Completing the square for H₅⁴⁺ as a piece of the simple cubic lattice

Nuclei 1–5, each of charge 1, are fixed at (0,0,0), (1,0,0), (1,0,1), (1,1,1) and (2,1,1), in units of 1.2. An electron in ℝ³, at distances r₁, …, r₅ from them, has H = −½Δ − 1/r₁ − … − 1/r₅ in atomic units. We bound its ground energy E from below by an inequality that holds point by point.

Bounds are rounded outwards (lower ones down, upper ones up). Gaps, and the percentages of them closed, come from the printed numbers.

For any real vector field F, ‖∇ψ + Fψ‖² ≥ 0 shows that E is at least the infimum of W = V + ½div F − ½|F|², V being H's potential. With unit vectors uᵢ pointing away from the nuclei, div uᵢ = 2/rᵢ. So F = u₁ + u₂ + u₃ + u₄ + u₅ cancels V exactly, but reaches |F| = 5 far away and proves only E ≥ −12.5.

The point group C₂ makes the sites within {1,5} and {2,4} equivalent. The distances are
site | to 1 | to 2 | to 3 | to 4 | to 5
1 | 0 | 1.2 | 1.70 | 2.08 | 2.94
2 | 1.2 | 0 | 1.2 | 1.70 | 2.08
3 | 1.70 | 1.2 | 0 | 1.2 | 1.70

Keep those cusps but let F = Σ fᵢuᵢ weaken with tᵢ = rᵢ/(rᵢ + 1.5). Then V + ½div F = Σ [(fᵢ − Zᵢ)/rᵢ + ½uᵢ·∇fᵢ], Zᵢ being the charges. Tuning the coefficients, and then searching among round ones nearby, gives
f₁ = 1 − 1.3t₁ − 2.8t₁² + 0.5t₁t₂ + 0.1t₁t₃ − 0.5t₁t₄ + 0.7t₁t₅,
f₂ = 1 − 1.9t₂ − 1.2t₂² + 1.5t₂t₁ + 1.9t₂t₃ + 1.4t₂t₄ + 0.2t₂t₅,
f₃ = 1 − 2.3t₃ − 3.1t₃² + 1.2t₃(t₁+t₅) + 1.7t₃(t₂+t₄),
and the others by symmetry. Far away every t is 1, so Σ fᵢ = 2×(−2.3) + 2×2.9 + 1.4 = 2.6 and W = −3.38. At some nearer points, in floating point, with W from the two rounded columns before it:
point | all tᵢ | all fᵢ | V + ½div F | ½F² | W
centroid | 0.50 0.37 0.31 0.37 0.50 | −0.15 0.86 0.74 0.86 −0.15 | −3.536 | 0.096 | −3.632
midway 1–2 | 0.29 0.29 0.47 0.55 0.62 | 0.50 0.99 0.40 0.85 −0.66 | −2.978 | 0.332 | −3.310
midway 2–3 | 0.47 0.29 0.29 0.47 0.55 | −0.09 0.94 0.81 0.71 −0.30 | −3.346 | 0.112 | −3.458
midway 1–3 | 0.36 0.36 0.36 0.49 0.60 | 0.31 0.89 0.71 0.84 −0.57 | −3.115 | 0.403 | −3.518
midway 2–4 | 0.49 0.36 0.36 0.36 0.49 | −0.14 0.89 0.64 0.89 −0.14 | −3.422 | 0.203 | −3.625
At a nucleus W stays finite, but can depend on the direction of approach: −3.20 ± 0.26 at 1, −3.39 ± 0.21 at 2 and −3.14 ± 0.15 at 3. The lowest value that a search finds is −3.642, at the distances 1.2, 0.52, 1.1, 2.0, 2.4 from the nuclei. Points prove nothing between them, so interval arithmetic covers space, up to symmetry, with about 100000 boxes, and proves W ≥ −3.65 in all of them and beyond. Hence E ≥ −3.65.

W is concave in the coefficients, so tuning them is a convex problem. The proved floors below come from unrounded coefficients, tuned with a penalty on their size and a margin far away to spare boxes; the last column is the optimum without those, on sample points and uncertified. If ten million boxes give no proof, the penalty is raised, and the table counts only the last try. Gaps are measured from the top of −3.4948 ≤ E ≤ −3.4908, which 11 Sturmian shells give in 0.9 s.
terms in fᵢ | coefficients | E ≥ | gap/(−E) | boxes | time | optimum
tᵢ | 3 | −5.29 | 52% | 3000 | 0.1 s | −5.27
up to tᵢ² | 6 | −4.85 | 39% | 40000 | 0.2 s | −4.80
up to tᵢ⁴ | 12 | −4.01 | 15% | 100000 | 0.4 s | −3.97
up to tᵢ², tᵢtⱼ | 16 | −3.61 | 3.4% | 900000 | 3.9 s | −3.60
up to tᵢ³, tᵢtⱼ | 19 | −3.566 | 2.2% | 3000000 | 10 s | −3.564
up to tᵢ⁴, tᵢtⱼ, tᵢ²tⱼ, tᵢtⱼ² | 42 | −3.533 | 1.2% | 5000000 | 16 s | −3.530

From the optimum −4.80, two more powers of tᵢ close 63% of the gap, and the products tᵢtⱼ instead close 92%. Leaving out one product and its symmetric partners lowers the optimum −3.60 to −3.67 for t₂t₃ (1.2 apart) and −3.63 for t₁t₂ (1.2 apart), but widens the fourth row's optimal gap by under a fifth for t₁t₃ (1.70 apart), t₁t₄ (2.08 apart), t₁t₅ (2.94 apart) or t₂t₄ (1.70 apart).